The hyperfine ground state of a quantum dot with 117 nuclei

A spin 1/2, S₁, has H = Σ A S₁·I (model values, MHz) with 1 × ¹¹⁵In (I = 9/2, A = 50), 4 × ²⁷Al (I = 5/2, A = 8), 12 × ²⁷Al (I = 5/2, A = 4) and 100 × ⁷⁵As (I = 3/2, A = 1). Bound the lowest energy E₀.

Bounds are rounded outwards (lower ones down, upper ones up), term by term in the sums for δ and for the coupled state. Errors come from the printed bounds.

E₀ is at least the sum of the minima of H's parts, and for spins a ≤ b a dot product lies between −a(b+1) and ab. Nucleus by nucleus, E₀ ≥ −50×(1/2)×(9/2 + 1) − 4×8×(1/2)×(5/2 + 1) − 12×4×(1/2)×(5/2 + 1) − 100×1×(1/2)×(3/2 + 1) = −402.5.

Call the groups' total spins S₂ to S₅. A star of bonds has no sign problem, so by Perron–Frobenius the ground state has each at its largest size, K = 9/2 for S₂, 4×5/2 = 10 for S₃, 12×5/2 = 30 for S₄ and 100×3/2 = 150 for S₅. Lieb–Mattis gives its total spin, S = |9/2 + 10 + 30 + 150 − 1/2| = 194. The collinear state gives E₀ ≤ −(1/2)×(50×9/2 + 8×10 + 4×30 + 1×150) = −287.5, and group by group E₀ ≥ −50×(1/2)×(9/2 + 1) − 8×(1/2)×(10 + 1) − 4×(1/2)×(30 + 1) − 1×(1/2)×(150 + 1) = −319.

Slice the couplings into nested layers, each with one coupling to a sum of spins S(…):
  42 S₁·S₂ ≥ −42×(1/2)×(9/2 + 1) = −115.5
  4 S₁·S(2,3) ≥ −4×(1/2)×(29/2 + 1) = −31
  3 S₁·S(2,3,4) ≥ −3×(1/2)×(89/2 + 1) = −68.25
  S₁·S(2,3,4,5) ≥ −1×(1/2)×(389/2 + 1) = −97.75
So E₀ ≥ −312.5.

For spin 1/2 and A > 0 the ground state has every group up and the central spin down, mixed with single flip-flops. Its energy is −ΣAK/2 − δ, where the secular equation reads δ = Σ A²K/(2ΣAK + 2δ − A). Here 2ΣAK = 1150 and A²K = 50²×9/2 = 11250, 8²×10 = 640, 4²×30 = 480, 1²×150 = 150. The right side falls with δ, so upper and lower bounds alternate, starting from half the largest A:
  δ ≤ 25 gives δ ≥ 11250/1150 + 640/1192 + 480/1196 + 150/1199 ≥ 9.78 + 0.53 + 0.4 + 0.12 = 10.83
  δ ≥ 10.83 gives δ ≤ 11250/1121.66 + 640/1163.66 + 480/1167.66 + 150/1170.66 ≤ 10.03 + 0.55 + 0.42 + 0.13 = 11.13
  δ ≤ 11.13 gives δ ≥ 11250/1122.26 + 640/1164.26 + 480/1168.26 + 150/1171.26 ≥ 10.024 + 0.549 + 0.41 + 0.128 = 11.111
  δ ≥ 11.111 gives δ ≤ 11250/1122.222 + 640/1164.222 + 480/1168.222 + 150/1171.222 ≤ 10.025 + 0.55 + 0.411 + 0.129 = 11.115
So E₀ ≥ −(1150/4 + 11.115) = −298.615, and E₀ ≤ −298.611.

From above, couple spins of sizes a and b to c (a ⊗ b → c), step by step. In a coupled state Sᵢ acts as gᵢS(X) (projection theorem), with g = 1 at first. Joining X to Y adds the energy G times the product S(X)·S(Y), where G = Σ A gᵢgⱼ over the bonds between them:
  Align S(2,3,4) to 89/2: g = 9/89 for spin 9/2, 20/89 for spin 10 and 60/89 for spin 30.
  S₁ with S(2,3,4), 1/2 ⊗ 89/2 → 44: product (1980 − 0.75 − 2024.75)/2 = −22.75, G = 50×(9/89) + 8×(20/89) + 4×(60/89) = 850/89, energy < −217.27; g scales by (0.75 − 22.75)/1980 = −1/90 and 91/90.
  S(1,2,3,4) with S₅, 44 ⊗ 150 → 194: product (37830 − 1980 − 22650)/2 = 6600, G = 1×(−1/90) = −1/90, energy −220/3.
So E₀ ≤ −217.27 − 220/3 < −290.60, with S = 194.

Diagonalizing 5 states certifies −298.6134 ≤ E₀ ≤ −298.6133 MHz. Measured from the upper end, and relative to the 11.1133 that it gains below the collinear state, the errors are 935% for nuclei, 183% for groups, 125% for layers, 0.015% for δ's lower bound on E₀ and 72% for the coupled state. At total Sᶻ = 194, ⟨Sᶻ⟩ ≈ −0.481 for S₁, 4.482 for S₂, 9.999 for S₃, 29.999 for S₄ and 150.000 for S₅, which add up to it apart from rounding.